Rydberg blockade on a 17-site patch of the kagome lattice, at detuning Δ = 1.5

17 atoms sit on a triangular grid of spacing 1 (dots are empty):
   1   2   3   4
 5   .   6   .   7
   8   9  10  11
 .  12   .  13   .
  14  15  16  17
A radius of 2.3 blockades 70 pairs. No such pair may be doubly excited. In units of half the Rabi frequency, H = −Σ σˣᵢ − Δk on the allowed configurations, where k counts excited atoms and Δ = 1.5. Bound the lowest energy E₀.

Bounds, including those on Hψ/ψ, ⟨k⟩ and the cliques' levels, are rounded outwards (lower ones down, upper ones up). Widths come from the printed bounds.

Keeping the blockade only inside the cliques {1,2,5,8,9}, {3,4,6,7,10,11}, {12,14,15,16}, {13,17} enlarges the space, which can only lower the energy. Each clique is then a superatom whose drive grows as √size, with lowest level −(1.5 + √(2.25 + 4×6))/2 > −3.312, −(1.5 + √(2.25 + 4×5))/2 > −3.109, −(1.5 + √(2.25 + 4×4))/2 > −2.887 and −(1.5 + √(2.25 + 4×2))/2 > −2.351, so E₀ ≥ −3.312 − 3.109 − 2.887 − 2.351 = −11.659.

Off-diagonal elements are ≤ 0, so E₀ ≥ min Hψ/ψ for any ψ > 0 (Barta). The N(k) configurations with k excitations leave at most F(k) atoms free to be excited. Take ψ = 0.69ᵏ. Then Hψ/ψ (last column) is lowest for an excited set that leaves the most free:
k | N | such a set | its free atoms | F | −k/0.69 − 1.5k − 0.69F ≥
0 | 1 | {} | {1…17} | 17 | −11.73
1 | 17 | {14} | {1…7,10,11,13,17} | 11 | −10.54
2 | 66 | {5,14} | {3,4,7,10,11,13,17} | 7 | −10.73
3 | 67 | {5,14,17} | {3,4,7} | 3 | −10.92
4 | 12 | {1,4,12,17} | {} | 0 | −11.8
So this ψ gives E₀ ≥ −11.80. From above, ψ = 0.8ᵏ weights the rows by N×0.64ᵏ ≈ 1, 10.9, 27.0, 17.6, 2.01. The unrounded weights give ⟨k⟩ ≥ 2.148, so E₀ ≤ −(1.5 + 2/0.8)⟨k⟩ ≤ −8.59.

Now let ψ be any function of k. Barta gives E₀ ≥ −10.97 if every ratio r(k) = ψ(k+1)/ψ(k) has F(k)r(k) ≤ 10.97 − 1.5k − k/r(k−1). Rounding each down:
  r(0) = 10.97/17 → 0.645
  r(1) = (10.97 − 1.5 − 1/0.645)/11 → 0.719
  r(2) = (10.97 − 3 − 2/0.719)/7 → 0.741
  r(3) = (10.97 − 4.5 − 3/0.741)/3 → 0.807
and finally 10.97 − 6 − 4/0.807 ≈ 0.013 ≥ 0. This is a tridiagonal eigenproblem with squared off-diagonals (k+1)F(k) = 17, 22, 21, 12. Rayleigh's upper bound replaces F(k) by its mean (k+1)N(k+1)/N(k), giving 17, 2²×66/17 ≈ 15.5, 3²×67/66 ≈ 9.14, 4²×12/67 ≈ 2.87.

Or each excited atom brings its own factor:
atoms | neighbours | factor | true occupation ≈
14, 17 | 14: {8,9,12,15,16} | 0.96 | 0.56
1, 4 | 1: {2,3,5,6,8,9} | 0.78 | 0.26
5, 7 | 5: {1,2,6,8,9,12} | 0.78 | 0.29
2, 3 | 2: {1,3,4,5,6,8,9,10} | 0.78 | 0.08
15, 16 | 15: {8,9,10,12,13,14,16,17} | 0.4 | 0.01
8, 11 | 8: {1,2,5,6,9,10,12,14,15} | 0.4 | 0.01
12, 13 | 12: {5,6,8,9,10,13,14,15,16} | 0.89 | 0.10
6 | 6: {1…5,7…13} | 0.24 | 0.01
9, 10 | 9: {1,2,3,5,6,8,10…16} | 0.26 | 0.01
Of the 163 configurations, none is worse than the first of these three:
  {5,11,15} excited, none free: −4.5 − 1/0.78 − 2/0.4 ≥ −10.783
  {2,11,15} excited, none free: −4.5 − 1/0.78 − 2/0.4 ≥ −10.783
  {1,11,15} excited, none free: −4.5 − 1/0.78 − 2/0.4 ≥ −10.783
So E₀ ≥ −10.783, against −11.80 with one factor.

Barta's and Rayleigh's bounds, each optimized separately, with parameters counted after symmetry and widths relative to the 3.429 that driving provably gains below −6:
  ψ(k), from the two tridiagonal eigenvalues (4 parameters): [−10.9657, −8.7583], 64%
  a factor per excited atom (9 parameters): [−10.7362, −9.3543], 40%
  × a function of k (12 parameters): [−10.1019, −9.3748], 21%
  × a factor per free atom (21 parameters): [−9.5891, −9.4233], 4.8%
  × pair factors at distance 2 in the blockade graph (49 parameters): [−9.4693, −9.4283], 1.2%
  eigenvector (all 163 configurations): [−9.4291, −9.4290]

Elsewhere ψ(k) gives [−3.33, −3.05] at Δ = −4, [−7.60, −6.16] at Δ = 0, [−12.34, −10.00] at Δ = 2 and [−80.60, −80.14] at Δ = 20. For large Δ the ends approach −4Δ − 12/Δ and −4Δ − 2.87/Δ.